Metropolis dynamics of the Lifson–Roig helix–coil model

Each residue of an infinite chain is coil (c) or helical (h). A configuration's weight has a factor 2/3 for each h between two h's and 1/10 for each h that is next to a c. Each site flips at the rate min(1, new weight/old weight). Bound the generator's gap Δ in equilibrium.

All bounds are rounded outwards (lower ones down, upper ones up), and net rates are rounded down. The percentage width comes from the printed bounds.

Minus the generator is H = Σhᵢ, where hᵢ flips site i (the dot), and is a projector times the sum g of its two rates:
context | c → h | h → c | g
cc·cc cc·ch cc·hc ch·cc ch·ch hc·cc hc·ch hc·hc | 1/10 | 1 | 11/10
cc·hh ch·hc hc·hh hh·cc hh·ch | 2/3 | 1 | 5/3
ch·hh hh·hc | 1 | 9/40 | 49/40
hh·hh | 1 | 27/800 | 827/800

Path coupling gives Δ ≥ κ if a one-site difference between two copies always heals faster, by κ, than it spreads. It spreads to a neighbour at the difference of that neighbour's two flip rates. The worst contexts, one for each net rate:
context | healing rate | spreading rates at offsets −2,−1,1,2 | net
ccch·hhhc | 49/40 | 17/30, 0, 773/800, 31/40 | −1.09
hhhh·hhhh | 827/800 | 153/800, 773/800, 773/800, 153/800 | −41/32
cchh·hhhc | 827/800 | 0, 31/40, 773/800, 31/40 | −593/400
chhh·hhhh | 827/800 | 31/40, 773/800, 773/800, 153/800 | −373/200
chhh·hhhc | 827/800 | 31/40, 773/800, 773/800, 31/40 | −2.45
So it fails.

On 2 free sites (in parentheses) between fixed ones, the slowest blocks of H are
cc(cc,ch,hc,hh)hc (and 3 more with this spectrum): [[6,−3,−3,0], [−30,50,0,−20], [−30,0,50,−20], [0,−30,−30,60]]/30, characteristic polynomial x(3x − 5)(15x² − 58x + 38), eigenvalues 0, (29 − √271)/15, 5/3, (29 + √271)/15
ch(cc,ch,hc,hh)hc: [[8,−4,−4,0], [−40,80,0,−40], [−40,0,80,−40], [0,−9,−9,18]]/40, characteristic polynomial x(x − 2)(100x² − 265x + 74), eigenvalues 0, (53 − 5√65)/40, 2, (53 + 5√65)/40
ch(cc,ch,hc,hh)hh (and 1 more with this spectrum): [[1840,−1600,−240,0], [−2400,4800,0,−2400], [−2400,0,4800,−2400], [0,−540,−81,621]]/2400, characteristic polynomial x(x − 2)(24000x² − 72610x + 29371), eigenvalues 0, 0.481, 2, 2.54
hh(cc,ch,hc,hh)hh: [[3200,−1600,−1600,0], [−2400,4800,0,−2400], [−2400,0,4800,−2400], [0,−81,−81,162]]/2400, characteristic polynomial x(x − 2)(1200x² − 4081x + 1789), eigenvalues 0, 0.517, 2, 2.88

On 3 free sites, the slowest blocks of H are
ch(ccc,cch,chc,chh,hcc,hch,hhc,hhh)hc: [[720,−240,−240,0,−240,0,0,0], [−2400,4240,0,−1600,0,−240,0,0], [−2400,0,5600,−1600,0,0,−1600,0], [0,−2400,−2400,7200,0,0,0,−2400], [−2400,0,0,0,4240,−240,−1600,0], [0,−2400,0,0,−2400,7200,0,−2400], [0,0,−2400,0,−2400,0,7200,−2400], [0,0,0,−540,0,−81,−540,1161]]/2400, eigenvalues 0, 0.299, 1.36, 1.36, 1.92, …
ch(ccc,cch,chc,chh,hcc,hch,hhc,hhh)hh (and 1 more with this spectrum): [[2080,−1600,−240,0,−240,0,0,0], [−2400,4240,0,−1600,0,−240,0,0], [−2400,0,6400,−2400,0,0,−1600,0], [0,−2400,−540,5340,0,0,0,−2400], [−2400,0,0,0,5600,−1600,−1600,0], [0,−2400,0,0,−2400,7200,0,−2400], [0,0,−2400,0,−2400,0,7200,−2400], [0,0,0,−540,0,−81,−81,702]]/2400, eigenvalues 0, 0.302, 1.44, 1.65, 2.11, …

The transfer matrix on cc, ch, hc, hh is [[30,30,0,0], [0,0,3,3], [30,30,0,0], [0,0,3,20]]/30. From x(300x³ − 500x² + 170x + 17) = 0 its top eigenvalue is 1.110, with left vector (1, 1, 0.1104, 0.2254) and right (1, 0.1104, 1, 0.2254). Unrounded, these give P(ccc) = 0.708, P(cch) = 0.0782, P(chc) = 0.0708, P(chh) = 0.0160, P(hcc) = 0.0782, P(hch) = 0.00863, P(hhc) = 0.0160, P(hhh) = 0.0240, which add up to 1 before rounding.

Upper bounds. A test function Σₓe^(ikx)uₓ gives Δ ≤ f/S, its Dirichlet form over its variance, per site. Below, [w] is 1 where the string w occurs and 0 elsewhere. For u = [hhhh] at k = 0, f sums probability × rate × |change|² over one direction of each move that contributes: c(h→c)hhh 0.00575 × 1 × 1; ch(h→c)hhc 0.00230 × 9/40 × 1; ch(h→c)hhh 0.00346 × 9/40 × 4; chh(h→c)hc 0.00230 × 9/40 × 1; chh(h→c)hhc 0.00138 × 27/800 × 4; chh(h→c)hhh 0.00207 × 27/800 × 9; hhh(h→c)c 0.00575 × 1 × 1; hhh(h→c)hc 0.00346 × 9/40 × 4; hhh(h→c)hhc 0.00207 × 27/800 × 9; hhh(h→c)hhh 0.00312 × 27/800 × 16. S is the Fourier sum of the covariances at all distances, and both come from unrounded values. The best few distinct bounds from each length of string, with k the best multiple of π/2 or π/3 for each u:
u | mean | covariance at distance 0, 1, … | k | S | f | Δ ≤
[c] | 0.873 | 0.111, 0.0239, 0.0165 | 0 | 0.2351 | 0.1095 | 0.466
[cc] | 0.786 | 0.168, 0.0898, 0.0194 | 0 | 0.448 | 0.315 | 0.704
[hh] | 0.0399 | 0.0384, 0.0224, 0.0128 | 0 | 0.1432 | 0.05877 | 0.411
[ccc] | 0.708 | 0.207, 0.136, 0.0728 | 0 | 0.7065 | 0.5972 | 0.846
[hhh] | 0.0240 | 0.0234, 0.0138, 0.00807 | 0 | 0.0888 | 0.0360 | 0.406
[hhhh] | 0.0144 | 0.0142, 0.00844, 0.00498, 0.00291 | 0 | 0.0547 | 0.0219 | 0.401
Optimizing u on 3, 4, 5, 7, 9 sites (4, 8, 16, 64, 256 parameters, 0.4 s) gives Δ ≤ 0.330, 0.303, 0.294, 0.284, 0.279 at k = 0.

Lower bounds. Let εₘ be the least nonzero level of m consecutive terms with the worst fixed boundary. Terms more than 2 apart commute, so their products are ≥ 0, and ‖h‖ ≤ 5/3. Squaring the block and adding its translates, as Knabe did, then gives Δ ≥ (mεₘ − 2² × 5/3)/(m − 2), which no length below makes positive. More flexibly, a semidefinite program makes Σᵢⱼhᵢhⱼ/(m − |i − j|) − γΣhᵢ/m + Y⊗1 − 1⊗Y ≥ 0 on the block, where Y acts on the excited states of m − 1 terms, within each class of strings that they connect. Over all translates Y cancels and only distant products are missing, so H² ≥ γH and Δ ≥ γ.
m | largest matrix | εₘ ≥ | that boundary | unknowns in Y | γ | seconds
3 | 8 | 0.2992 | ch…hc | 96 | 0.0150 | 0.06
4 | 16 | 0.2193 | hh…hh | 448 | 0.0690 | 0.1
5 | 32 | 0.1733 | hh…hh | 1920 | 0.107 | 3
6 | 64 | 0.1507 | hh…hh | 7936 | 0.140 | 88
7 | 128 | 0.1407 | hh…hh | – | not run | 0.2
8 | 256 | 0.1378 | hh…hh | – | not run | 0.6

What mattered at m = 5. Each version of that inequality is limited by a worst block state (uncertified), whose products at distance 0, 1, … add up to about the best γ, in units of its energy. With Y = 0 it has 14.3, 22.1, 27.2, 22.1, 14.3% of its energy on successive terms (averaged over degenerate states), whereas Y forces equal shares.
version | % of its energy in the leading contexts | products by distance | γ
Y = 0 | hh·hh: 18, ch·hh: 13, hh·hc: 13, hc·hh: 12, the rest: 44 | 1.388, −1.243, −0.318, 0.010, 0.001 | none
no products beyond distance 2 | hh·hh: 44, hc·hh: 11, hh·ch: 11, cc·hh: 10, the rest: 24 | 1.3224, −1.1155, −0.1883 | 0.0186
full | hh·hh: 37, cc·hh: 13, hh·cc: 13, hc·hh: 10, the rest: 27 | 1.353, −1.095, −0.207, 0.036, 0.022 | 0.107

So 0.140 ≤ Δ ≤ 0.279, a width of 50% of the upper bound.